C₆³⁵⁺ as a pentagonal pyramid: a lower bound from the local energy, built term by term

An electron moves around these fixed nuclei, with positions (x, y, z) in bohr:
  1: charge 6 at (0, 0, 0.229)
  2: charge 6 at (0.425, 0, −0.046)
  3: charge 6 at (0.131, 0.405, −0.046)
  4: charge 6 at (−0.344, 0.25, −0.046)
  5: charge 6 at (−0.344, −0.25, −0.046)
  6: charge 6 at (0.131, −0.405, −0.046)
E is the ground-state energy. In atomic units, without the constant repulsion between the nuclei, H = −∇²/2 + V, where V is the sum over the nuclei of −(charge)/(distance from the nucleus). Write Δ for ∇².
A variational calculation with many Gaussians gives E ≈ −82.21 (computed). The task is to prove a lower bound without a basis set.

Terms that are alike share a coefficient, and are written as sums:
  Σ is over all the nuclei
  Σ_A is over nucleus 1
  Σ_B is over nuclei 2, 3, 4, 5 and 6
  Σ_K is over the pairs (1, 2), (1, 3), (1, 4), (1, 5) and (1, 6), 0.51 apart
  Σ_L is over the pairs (2, 3), (2, 6), (3, 4), (4, 5) and (5, 6), 0.50 apart
  Σ_T is over the triples (1, 2, 3), (1, 2, 6), (1, 3, 4), (1, 4, 5) and (1, 5, 6)
Inside a sum, a, b and d are the electron's distances from the first, second and third nucleus. So |∇a| = 1 and Δa = 2/a, and c = ∇a·∇b is the cosine of the angle between the directions to the two nuclei. Also r² = x² + y² + z².

The local energy of φ = exp(−S) is
  W = Hφ/φ = V + ΔS/2 − |∇S|²/2.
For any state ψ, integration by parts gives ⟨ψ|H − W|ψ⟩ = ∫|∇ψ − ψ∇φ/φ|²/2 ≥ 0, so E ≥ inf W (Barta's inequality). Here S must be finite inside the region. It may have cusps, but no kink across a surface, which would add a delta function to W. W is concave in the coefficients of S, so optimizing them is a convex problem with one constraint for each configuration, and only a few constraints are active. Adding a multiple of f to S changes W at the rate Δf/2 − ∇S·∇f. It can raise the best bound by at most its coefficient times the sum of these rates, weighted by the active constraints' Lagrange multipliers. Limits are for ε → 0⁺. Where W diverges, the constraint is that its leading coefficient is not negative, and the rates are those of that coefficient. The rates use the printed coefficients. Multipliers and optimized values are only computed. The multipliers add up to 1, apart from those where W diverges, and negligible ones are left out. “Proved” means that W ≥ the bound was verified for all configurations by interval arithmetic on boxes, with 1/r as a coordinate far away, and with each pole bounded through its coefficient. Proved bounds are rounded down, and the gaps and their percentages come from the bounds and E as printed.

Start with S = α Σ_A(a) + β Σ_B(a), a product of orbitals on all the nuclei. W's poles at the nuclei must not be negative, so α ≥ 6 and β ≥ 6. But far away all the ∇a are parallel, so |∇S|² tends to at least 1296, and the best bound is only −648. S needs each cusp only near its own nucleus.

Each new term comes from a scan of simple ones, with additive constants sized from the variational calculation. Every candidate in turn is added, with all the coefficients roughly optimized, and one is picked by how close its bound comes to the computed E, with a penalty for a long formula. The other candidates shown are sampled afterwards, favouring those that gain, but leaving out any that beat it or nearly tie. Pairs of the candidates shown are tried too, though some may be skipped. A pair is kept only if it looks clearly better than those tried that include the term picked and have no tiny coefficient. The search also tries dropping a term that it added earlier, or changing any additive constant in it. These tries are reported only when they are adopted.

Round 1. About 120 candidates are tried for a term γf, including these:
  f = Σ_T(1/(a + b + d)).
  f = z/(0.2 + r²), Δf = 8r²z/(0.2 + r²)³ − 10z/(0.2 + r²)².
  f = Σ_L((a − b)²), Δf = Σ_L(12 − 4a/b − 4b/a − 4c).
  f = ln(2 Σ_A(exp(−5a)) + Σ_B(exp(−5a))).
  f = Σ_L(1/(a + b)), Δf = Σ_L(−2/(a(a + b)²) − 2/(b(a + b)²) + 4(1 + c)/(a + b)³).
With all the coefficients optimized again:
  f | best γ | bound
  Σ_T(1/(a + b + d)) | −1.7 | −293.1
  z/(0.2 + r²) | no gain (meaning under about 1% of what is left to gain)
  Σ_L((a − b)²) | −3.1 | −104.5
  ln(2 Σ_A(exp(−5a)) + Σ_B(exp(−5a))) | −1.5 | −85.3
  Σ_L(1/(a + b)) | −1.8 | −143.3
Keep ln(2 Σ_A(exp(−5a)) + Σ_B(exp(−5a))), so that S = α Σ_A(a) + β Σ_B(a) + γ ln(2 Σ_A(exp(−5a)) + Σ_B(exp(−5a))).
With γ = −1.53, β = 0.49 and α = 0.02, E ≥ −85.4 is proved, which leaves a gap of 3.2 to the computed E.
At the optimum, the active constraints are:
  (1) (0, 0, −0.04), 0.27 from nucleus 1: multiplier 0.61
  (2) (0, 0, 0.33), 0.10 from nucleus 1: multiplier 0.31
  (3) (−0.386, 0.28, −0.036), 0.053 from nucleus 4: multiplier 0.08

Round 2. About 110 candidates are tried for a term δf, including these:
  f = 1/(0.2 + r²), Δf = 8r²/(0.2 + r²)³ − 6/(0.2 + r²)².
  f = Σ_K(1/(a + b)), Δf = Σ_K(−2/(a(a + b)²) − 2/(b(a + b)²) + 4(1 + c)/(a + b)³).
  f = Σ_L((a − b)⁴), Δf = Σ_L(8(a − b)³/a − 8(a − b)³/b + 24(1 − c)(a − b)²).
  f = Σ_L(ln(a² + b²)), Δf = Σ_L(12/(a² + b²) − 4a²/(a² + b²)² − 4b²/(a² + b²)² − 8abc/(a² + b²)²).
  f = Σ_A(a²/(0.5 + a)), Δf = Σ_A(6/(0.5 + a) − 6a/(0.5 + a)² + 2a²/(0.5 + a)³).
  f = Σ_K(ln(0.2 + (a − b)²)), Δf = Σ_K(4(a − b)/(a(0.2 + (a − b)²)) − 4(a − b)/(b(0.2 + (a − b)²)) + 4(1 − c)/(0.2 + (a − b)²) + 8(a − b)²(c − 1)/(0.2 + (a − b)²)²).
  f = ln(Σ(1/(1 + a)²)), for which, with m for the sum, ∇m = Σ((−2/(1 + a)³)∇a), Δm = Σ(6/(1 + a)⁴ − 4/(a(1 + a)³)) and Δf = Δm/m − |∇m|²/m².
With all the coefficients optimized again:
  f | rates at (1), (2), (3) | weighted sum | best δ | bound
  1/(0.2 + r²) | −66, 44, 42 | −23 | −0.035 | −84.6
  Σ_K(1/(a + b)) | 2.3, 89, 43 | 32 | 0.026 | −84.6
  Σ_L((a − b)⁴) | 0.000010, 0.0000032, −11 | −0.88 | −1.1 | −84.7
  Σ_L(ln(a² + b²)) | 48, −81, −81 | −2.3 | −0.096 | −85.2
  Σ_A(a²/(0.5 + a)) | 0.68, 1.5, −4.3 | 0.54 | 0.78 | −85.0
  Σ_K(ln(0.2 + (a − b)²)) | 51, −58, −33 | 10 | 0.12 | −84.1
  ln(Σ(1/(1 + a)²)) | −1.3, 4.1, −0.81 | 0.41 | 1.9 | −84.5
Keep Σ_K(ln(0.2 + (a − b)²)), so that S = α Σ_A(a) + β Σ_B(a) + γ ln(2 Σ_A(exp(−5a)) + Σ_B(exp(−5a))) + δ Σ_K(ln(0.2 + (a − b)²)).
With δ = 0.12, γ = −1.7, β = 0.12 and α = 0.7, E ≥ −84.19 is proved, which leaves a gap of 2.0.
At the optimum, the active constraints are:
  (1) (−0.22, 0, −0.12), 0.29 from nuclei 4 and 5: multiplier 0.39
  (2) (0, 0, 0.326), 0.097 from nucleus 1: multiplier 0.31
  (3) (0, 0, 0), 0.23 from nucleus 1: multiplier 0.27
  (4) (−0.38, 0.27, −0.05), 0.041 from nucleus 4: multiplier 0.03

Round 3. About 110 candidates are tried for a term ηf, including these:
  f = Σ_L((a − b)²).
  f = Σ_T(1/(a + b + d)).
  f = z/√(0.05 + r²), Δf = 3r²z/((0.05 + r²)²√(0.05 + r²)) − 5z/((0.05 + r²)√(0.05 + r²)).
  f = Σ_K((a − b)³), Δf = Σ_K(−6a²/b + 30a + 6b²/a − 30b − 12ac + 12bc).
  f = Σ_K(1/(a + b)).
  f = 1/Σ(1/(0.5 + a)), for which, with m for the sum, ∇m = Σ((−1/(0.5 + a)²)∇a), Δm = Σ(2/(0.5 + a)³ − 2/(a(0.5 + a)²)) and Δf = 2|∇m|²/m³ − Δm/m².
With all the coefficients optimized again:
  f | rates at (1), (2), (3), (4) | weighted sum | best η | bound
  Σ_L((a − b)²) | 3.6, 3.9, 6.8, −39 | 3.3 | 0.18 | −83.72
  Σ_T(1/(a + b + d)) | 4.4, 38, −14, 20 | 10 | 0.085 | −83.57
  z/√(0.05 + r²) | 14, −15, 16, 1.6 | 5.2 | 0.064 | −83.97
  Σ_K((a − b)³) | −0.71, 14, −7.7, −16 | 1.5 | 0.025 | −84.09
  Σ_K(1/(a + b)) | 20, 82, −9.9, 35 | 32 | 0.030 | −83.44
  1/Σ(1/(0.5 + a)) | 0.036, −0.39, 0.19, 0.69 | −0.035 | −13 | −83.80
Keep Σ_K(1/(a + b)), so that S = α Σ_A(a) + β Σ_B(a) + γ ln(2 Σ_A(exp(−5a)) + Σ_B(exp(−5a))) + δ Σ_K(ln(0.2 + (a − b)²)) + η Σ_K(1/(a + b)).
With η = 0.03, δ = 0.12, γ = −1.75, β = 0.212 and α = 0.64, E ≥ −83.47 is proved, which leaves a gap of 1.3.
At the optimum, the active constraints are:
  (1) (0, 0, 0.06), 0.17 from nucleus 1: multiplier 0.49
  (2) (−0.01, 0, −0.28), 0.48 from nuclei 4 and 5: multiplier 0.23
  (3) (−0.42, 0.3, −0.06), 0.092 from nucleus 4: multiplier 0.14
  (4) (0, 0, 0.32), 0.091 from nucleus 1: multiplier 0.14
  (5) (ε, 0, 0.229), on nucleus 1: εW → α − 4.17γ − 11.1δ − 19.5η − 6 (to three digits), multiplier 0.37

Round 4. About 110 candidates are tried for a term ζf, including these:
  f = ln(0.7 Σ_A(exp(−5a)) + Σ_B(exp(−5a))).
  f = Σ_K(1/(a² + b²)), Δf = Σ_K(−12/(a² + b²)² + 8a²/(a² + b²)³ + 8b²/(a² + b²)³ + 16abc/(a² + b²)³).
  f = ln(Σ(exp(−6a))), for which, with m for the sum, ∇m = Σ((−6 exp(−6a))∇a), Δm = Σ((36 − 12/a) exp(−6a)) and Δf = Δm/m − |∇m|²/m².
  f = ln(0.5 Σ_A(exp(−5a)) + Σ_B(exp(−5a))).
With all the coefficients optimized again:
  f | rates at (1), (2), (3), (4), (5) | weighted sum | best ζ | bound
  ln(0.7 Σ_A(exp(−5a)) + Σ_B(exp(−5a))) | −2.8, 16, 2.5, 3.3, −3.2 | 1.9 | 0.17 | −83.16
  Σ_K(1/(a² + b²)) | −230, 190, 220, 310, 0 | 5.2 | no gain
  ln(Σ(exp(−6a))) | −2.2, 22, 0.044, −3.9, −4.8 | 1.7 | 0.26 | −83.07
  ln(0.5 Σ_A(exp(−5a)) + Σ_B(exp(−5a))) | −2.5, 16, 2.0, 6.5, −2.8 | 2.6 | 0.13 | −83.15
Keep ln(Σ(exp(−6a))), so that S = α Σ_A(a) + β Σ_B(a) + γ ln(2 Σ_A(exp(−5a)) + Σ_B(exp(−5a))) + δ Σ_K(ln(0.2 + (a − b)²)) + η Σ_K(1/(a + b)) + ζ ln(Σ(exp(−6a))).
With ζ = 0.26, η = 0.033, δ = 0.124, γ = −2.14, β = 0.197 and α = 0.351, E ≥ −83.1 is proved, which leaves a gap of 0.89.

So far, S = 0.351 Σ_A(a) + 0.197 Σ_B(a) − 2.14 ln(2 Σ_A(exp(−5a)) + Σ_B(exp(−5a))) + 0.124 Σ_K(ln(0.2 + (a − b)²)) + 0.033 Σ_K(1/(a + b)) + 0.26 ln(Σ(exp(−6a)))
gives E ≥ −83.1. The gap is 1.1% of the binding energy, −E.

The search went further. Those steps are left out, as each gained little or was not proved, but they did lead to a better bound. The best one proved is E ≥ −83.02, which leaves a gap of 0.81, and comes from
  S = 0.421 Σ_A(a) + 0.308 Σ_B(a) − 2 ln(2 Σ_A(exp(−5a)) + Σ_B(exp(−5a))) + 0.13 Σ_K(ln(0.2 + (a − b)²)) + 0.033 Σ_K(1/(a + b)) + 0.14 ln(Σ(exp(−6a))) − 0.26 Σ_L(ab/(a + b)).